Stark shift of imidazole-2-carbaldehyde at 15 kV/cm

Treat imidazole-2-carbaldehyde (SMILES O=Cc1ncc[nH]1), with the dihedral N(also bonded to C and H)–C–C–O near 0°, as a rigid rotor with principal axes a, b and c, ignoring nuclear spin and any torsion or inversion (whose tunnelling can average away a component of a real dipole). Its calculated dipole (B3LYP/def2-SVPD) is 2.52 D along the a axis and 2.16 D along the b axis. With no angular momentum about the field, a state is a function of the field's direction n = (x, y, z) in the frame (a, b, c). In GHz, with its rounded rotational constants, a coupling of 0.5034 per D·kV/cm and L = −i n×∇ on the unit sphere,

H = 8.14 L_x² + 2.15 L_y² + 1.7 L_z² − 19x − 16.3y.

Bound its lowest eigenvalue E, and how well 15 kV/cm orients the dipole. All claims are about this model, not about experiment.

Bounds, including derived ones and any figure marked "at least", are rounded outwards (lower ones down, upper ones up), and the field term's minimum is rounded down. Gaps and percentages come from the printed bounds.

The field term alone gives E ≥ −25.0338. To use the kinetic energy, take Barta's bound E ≥ min Hψ/ψ with ψ = exp(k·n). The linear part of this local energy is (3.85k_x − 19)x + (9.84k_y − 16.3)y, when k_z = 0, and the rest is −8.14(n×k)_x² − 2.15(n×k)_y² − 1.7(n×k)_z². Cancelling the linear part, with k ≈ (4.94, 1.66, 0), proves E ≥ −74.7, worse than before. The better choice k = (1.5, 0.8, 0) has

Hψ/ψ ≈ −13.225x − 8.428y − 1.088x² + 4.08xy − 3.825y² − 10.047z².

Add 10.05(x² + y² + z² − 1), which is zero, and complete the squares:

8.962(x + 0.2276y − 0.7378)² + 5.761(y − 0.4702)² + 0.0029z² − 16.203.

Done in exact fractions, this gives E ≥ −16.21.

From above, k = (1.9, 1, 0) has |⟨n⟩| = coth 2|k| − 1/(2|k|) = 0.7674994, with |k| = 2.147091, and energy (0.7674994/2.147091)(1.925·1.9² + 4.92·1² − 19·1.9 − 16.3·1). Hence E ≤ −14.488.

For a convergent ladder, keep the spherical harmonics up to J, and within the rest replace the field term by its minimum, about −25.0338. That lowers H and leaves only shell J + 1 coupled; higher shells lie above 1.7(J + 2)(J + 3) − 25.0338. At J = 0 the coupled levels solve E = −19²/[3(−21.18 − E)] − 16.3²/[3(−15.19 − E)], the rest of shell 1 lies at −14.74, and the bound is the least of all these.

J | lower | Ritz (upper) | gap/|E| | time
0 | −28 | 0 | 192% | 5 ms
1 | −20.7 | −11.7 | 62% | 6 ms
2 | −15.11 | −14.22 | 6.1% | 7 ms
3 | −14.588 | −14.549 | 0.27% | 5 ms
4 | −14.5718 | −14.5706 | 0.0082% | 7 ms
5 | −14.571389 | −14.571370 | 0.00013% | 9 ms
6 | −14.571385 | −14.571384 | 6.9×10⁻⁶% | 10 ms

So the exponentials miss E by 11% from below and 0.57% from above, and the ladder passes them at J = 2 and J = 3. Second-order perturbation theory, −(19²/3.85 + 16.3²/9.84)/3 = −40.3, is too low by at least 25. Harmonic libration about the field, with quanta 9.226 and 15.32, gives half their sum less 25.0338, or −12.76, too high by at least 1.8. Taken alone, the dipole along a gives [−11.446, −11.445] and the dipole along b gives [−6.4126, −6.4125]; their sum is too low by at least 3.2.

E is concave in the field, and its slope against the relative field is −√(19² + 16.3²)⟨cos⟩, for the angle between dipole and field. At 14.85 and 15.15 kV/cm it is at least −14.38294 and −14.76015, against at most −14.57138 midway. So (−14.38294 + 14.57138)/0.01 ≤ √(19² + 16.3²)⟨cos⟩ ≤ (−14.57138 + 14.76015)/0.01, and for imidazole-2-carbaldehyde ⟨cos⟩ lies in [0.7527, 0.7541]. The last Ritz state has ⟨n⟩ = (0.674, 0.371, 0), uncertified, for a dipole along (0.759, 0.651, 0). The next eigenvalue of this H, 3.85 above E without a field, lies in [−3.435535, −3.435525] by the last row's matrices, which is 11.1358 to 11.1359 above it.

Gaps and ratios use the printed bounds unless stated. Intermediate decimals and uncertified values are each rounded from full precision. The comparisons with E use the table's best bounds, which are tighter than the worked exponentials'.